A spin-6 Bose gas with collision energies 4, 7, 4, 1, 0, 7, 7: bounds for all particle numbers

N bosons of spin f = 6 share one spatial mode, so each has 13 states. With n_F the number of pairs of total spin F = 0, 2, 4, 6, 8, 10, 12,
H = 4 n₀ + 7 n₂ + 4 n₄ + n₆ + 7 n₁₀ + 7 n₁₂.
Bound the ground-state energy E_N for every N, and the energy per pair e = lim 2E_N/N².

Bounds are rounded outwards (lower ones down, upper ones up), and the certificate's constant and x_F terms down. Gaps and percentages come from the printed numbers, and pair fractions are rounded to sum to 1.

The energy per pair is linear in the fractions x_F of pairs with each F, and any condensate bounds it from above. In one Zeeman state the x_F are squared Clebsch–Gordan coefficients, and the energies are about 7 for |6⟩, 7 for |5⟩, 4.632 for |4⟩, 4.176 for |3⟩, 4.524 for |2⟩, 5.018 for |1⟩ and 4.881 for |0⟩. The lowest has x = (0, 0, 0, 84/323, 24/133, 1485/7429, 1100/3059). Among all superpositions of two Zeeman states, the following have the two lowest interior minima. The state √p |6⟩ + √(1 − p) |−3⟩ has at most 7 p² + (71/17) (1 − p)² + 2.9181 p(1 − p), which is at most 3.283 at p = 0.329. The state √p |6⟩ + √(1 − p) |−2⟩ has at most 7 p² + 4.5240 (1 − p)² + (9740/4199) p(1 − p), which is at most 3.295 at p = 0.365. Varying all 13 amplitudes gives e ≤ 3.204, with x ≈ (0.003, 0, 0.090, 0.292, 0.252, 0.105, 0.258).

For k = 1, …, 12, the rank-k multipole's square, N + 2 Σ R_k(F) n_F with the 6j symbol R_k(F) = 13{6 6 F; 6 6 k}, isn't negative. So G_k = Σ R_k(F) x_F ≥ −1/(N − 1), which tends to 0. Minimizing over the x_F under such conditions bounds e from below. Start from e ≥ 0 at x₈ = 1, and each time impose the violated one that gains most. Only the closest runners-up are named, and bounds come from the unrounded minima.
1. G₂ = (770 x₀ + 609 x₂ + 280 x₄ − 105 x₆ − 370 x₈ − 275 x₁₀ + 484 x₁₂)/770 is −37/77 there. Imposing G₂ ≥ 0 gives e ≥ 1.298, at x₀ = 37/114 and x₈ = 77/114. In its place, G₅ (which was −0.18) would give 1.144, G₁ (which was −0.14) would give 1.000 and G₆ (which was −0.33) would give 0.472.
2. G₁ = (−42 x₀ − 39 x₂ − 32 x₄ − 21 x₆ − 6 x₈ + 13 x₁₀ + 36 x₁₂)/42 is −8/19 there. Imposing G₁ ≥ 0 gives e ≥ 2.324, at x₀ = 31/234, x₈ = 11/18 and x₁₂ = 10/39. In its place, G₇ (which was −0.27) would give 1.939, G₅ (which was −0.44) would give 1.829 and G₁₁ (which was −0.31) would give 1.349.
3. G₅ = (−5236 x₀ − 578 x₂ + 2320 x₄ − 903 x₆ − 930 x₈ + 1749 x₁₀ + 484 x₁₂)/5236 is −0.217 there. Imposing G₅ ≥ 0 gives e ≥ 2.702, at x₄ ≈ 0.164, x₆ ≈ 0.096, x₈ ≈ 0.461 and x₁₂ ≈ 0.279. In its place, G₇ (which was −0.083) would give 2.554.
4. G₆ = (14212 x₀ − 1938 x₂ − 3800 x₄ + 5253 x₆ − 4710 x₈ + 5797 x₁₀ + 484 x₁₂)/14212 is −0.152 there. Imposing G₆ ≥ 0 gives e ≥ 3.050, at x₄ ≈ 0.108, x₆ ≈ 0.248, x₈ ≈ 0.305, x₁₀ ≈ 0.073 and x₁₂ ≈ 0.266.
All 12 now hold. As Σ x_F = 1,
4 x₀ + 7 x₂ + 4 x₄ + x₆ + 7 x₁₀ + 7 x₁₂ ≥ 3.0499 + 1.12 G₂ + 2.88 G₁ + 7.558 G₅ + 2.288 G₆ + 7.9801 x₀ + 6.8848 x₂,
so for every N, 3.0499 N(N − 1) − 13.846 N ≤ 2E_N ≤ 3.204 N(N − 1). This certificate is rounded. The unrounded one, which isn't printed, proves the stronger 3.050.

Unrounded, the best condensate has, for k ≤ 8, G₁ ≈ 0, G₂ ≈ 0, G₃ ≈ 0.24, G₄ ≈ 0.031, G₅ ≈ 0, G₆ ≈ 0.055, G₇ ≈ 0.019, G₈ ≈ 0.046. With its energy rounded up to 3.204, the excess of 0.1541 over 3.0499 comes from the certificate's terms (multiplier times value in the unrounded state), led by 2.288·0.0554 for G₆ (82%) and 7.9801·0.00333 for x₀ (17%). The other 1% is rounding.

Any q of the bosons have at least the q-particle ground energy, so that energy per pair also bounds e. It can be taken for the plain H, or after subtracting the best multiples of the G_k.
q | levels | e ≥, plain | e ≥, with G_k | gap | time
2 | 7 | 0.000 | 3.050 | 12% | 2 ms
3 | 25 | 0.916 | 3.050 | 12% | 0.1 s
4 | 86 | 0.916 | 3.050 | 12% | 0.4 s
6 | 676 | 2.149 | 3.050 | 12% | 4 s
Gaps are shares of 410/91 − 3.204, the gain over the mean pair energy. So 3.050 ≤ e ≤ 3.204, with the lower bound from the unrounded certificate. With the energy capped at that upper bound, the linear program proves that the optimal condensate has x₀ ≤ 0.020 and a spin per boson, √(42 G₁), of at most 1.50.

At finite N, the bounds on E_N are:
N | ≥ (same certificate) | ≥ (linear program at this N) | ≤ (diagonalization) | ≤ (condensate)
4 | −9.4 | 2.3 | 5.5 | 19.3
5 | −4.2 | 7.5 | 18.5 | 32.1
6 | 4.2 | 17.0 | 32.3 | 48.1
8 | 30.0 | 44.1 | 64.6 | 89.8
9 | 47.4 | 61.7 | 90.1 | 115.4